Certifying the spin gap of the anion of p-benzoquinone in the Pariser–Parr–Pople model

The neutral parent is C₆H₄O₂, with the SMILES O=C1C=CC(=O)C=C1. Its eight heavy atoms, numbered in that order, have one π orbital each, and the eight bonds are 1–2–3–4–5–6, 7–8, 2–8 and 5–7. The Hamiltonian is H = −t Σ hᵢⱼ + Σ εᵢnᵢ + U Σ nᵢ↑nᵢ↓ + Σ Vᵢⱼ(nᵢ − 1)(nⱼ − 1), where hᵢⱼ = Σσ (c†ᵢσ cⱼσ + h.c.) hops along a bond. Here t = 2.4 eV and U = 8 eV. The site energy εᵢ is −4 eV on oxygens 1 and 6, and 0 elsewhere. The geometry is idealized as flat, with bonds of 1.4 Å, regular rings and radial bonds from the rings. The last sum has each pair of atoms once. At r Å apart, Vᵢⱼ is the screened form U/(2√(1 + 0.6117r²)) rounded to 0.01 eV, which at the shortest distances gives 2.70 eV at 1.40 Å, 1.87 eV at 2.42 Å and 1.66 eV at 2.80 Å.

For nine π electrons in this finite lattice model, E(S) is the lowest energy with total spin S. Which spin lies lowest, and by how much?

Bounds are rounded outwards (lower ones down, upper ones up). Gaps and percentages come from the rounded numbers.

The Hückel levels are −6.0242, −5.4474, −3.3469, −2.4000, −1.1782, 2.4000, 2.9711 and 5.0257 eV, so nine free electrons leave an open shell, with one in the orbital at −1.1782 eV. Atom by atom, the frontier orbital is (0.37, −0.44, −0.29, 0.29, 0.44, −0.37, 0.29, −0.29) at −1.1782 eV.

S | multiplets | free electrons | E(S) ≤ (numerical eigenvector)
1/2 | 2,352 | −35.62 | −19.892
3/2 | 1,344 | −30.82 | −16.588
5/2 | 216 | −24.50 | −12.618
7/2 | 8 | −14.02 | −6.024

The trial states suggest Δ = E(3/2) − E(1/2) ≈ 3.304 eV, but a positive lower bound on Δ needs a lower bound on E(3/2) above −19.892 eV. We minimize ⟨H⟩ over moments for which ⟨A†B⟩ is a positive semidefinite matrix, and verify the dual solution in interval arithmetic. The sector enters as ⟨A†Z⟩ = 0 for Z = Σnᵢ − 9 and the total Sᶻ − S and S⁺, which annihilate a multiplet's top state. Moments are averaged over the four permutations of the atoms that preserve H. Rung 0 draws A and B from 1, cᵢσ, nᵢ, nᵢ↑nᵢ↓, cᵢ↑cᵢ↓ and the spins Sᵢ, and each later rung adds a family, all together with adjoints, spin-rotated images and i ↔ j.

rung | added | moments | seconds | E(1/2) ≥ | E(3/2) ≥ | Δ ≥ | Δ ≤
0 | – | 137 and 137 | 0.3 | −26.938 | −22.177 | −2.285 | 10.350
1 | nᵢ↓cᵢ↑ on the 8 atoms | 193 and 193 | 0.3 | −21.448 | −18.450 | 1.442 | 4.860
2 | c†c and cc on all 28 pairs (the D, Q and G conditions) | 1001 and 1001 | 16 | −20.109 | −16.724 | 3.168 | 3.521
3 | Sᶻᵢcⱼ↑ + S⁻ᵢcⱼ↓ on the 8 bonds | 1115 and 1115 | 16 | −20.089 | −16.721 | 3.171 | 3.501
4 | nᵢcⱼ↑ on the 8 bonds | 1320 and 1320 | 21 | −20.071 | −16.709 | 3.183 | 3.483
5 | c†ⱼ↓cᵢ↑cᵢ↓ on the 8 bonds | 1596 and 1596 | 22 | −20.034 | −16.694 | 3.198 | 3.446
6 | Sᶻᵢcₖ↑ + S⁻ᵢcₖ↓ on the 10 pairs i, k two bonds apart | 2053 and 2053 | 38 | −20.009 | −16.685 | 3.207 | 3.421

Rung 1 is the first to prove Δ > 0, and the last bracket is 6.5% as wide as the expected gap. For the other spins, rung 0 without the condition on S⁺ gives E(S) ≥ −16.615 eV for all S ≥ 5/2. So the ground state is a doublet, and these bounds put every other spin at least 3.207 eV higher. Here the sectors are small enough for verified Cholesky factorizations of H − E. With the numerical eigenvectors they give −19.8921 ≤ E(1/2) ≤ −19.8920 eV and −16.5885 ≤ E(3/2) ≤ −16.5884 eV, so 3.3035 ≤ Δ ≤ 3.3037 eV. The differences of each rung's two lower bounds, 2.998, 3.385, 3.368, 3.362, 3.340 and 3.324 eV from rung 1 on, are only estimates. At rung 6, a rotation-invariant mixture with only ⟨S²⟩ ≥ 15/4 has 925 moments and gives E(3/2) ≥ −17.909 eV, a loss of 1.224 eV. Keeping Sᶻ = 3/2 but dropping the condition on S⁺ gives −16.687 eV, a loss of 0.002 eV.

Some uncertified moments at rung 6, beside the symmetry-averaged trial states', are:

moment | S = 1/2, optimum | S = 1/2, trial | S = 3/2, optimum | S = 3/2, trial
⟨Sᶻ₁⟩ | 0.133 | 0.130 | 0.137 | 0.120
⟨Sᶻ₂⟩ | 0.050 | 0.053 | 0.025 | 0.014
⟨Sᶻ₃⟩ | 0.033 | 0.034 | 0.294 | 0.308
⟨h₁₂⟩ | 1.127 | 1.139 | 1.127 | 1.155
⟨h₂₃⟩ | 0.968 | 0.963 | 0.939 | 0.948
⟨h₃₄⟩ | 1.395 | 1.418 | 0.509 | 0.469
electrons per orbital at −3.3469 | 1.928 | 1.934 | 1.835 | 1.912
electrons per orbital at −2.4000 | 1.904 | 1.914 | 1.119 | 1.052
electrons per orbital at −1.1782 | 1.065 | 1.062 | 1.044 | 1.032
electrons per orbital at 2.4000 | 0.097 | 0.087 | 0.921 | 0.949
electrons per orbital at 2.9711 | 0.075 | 0.066 | 0.111 | 0.075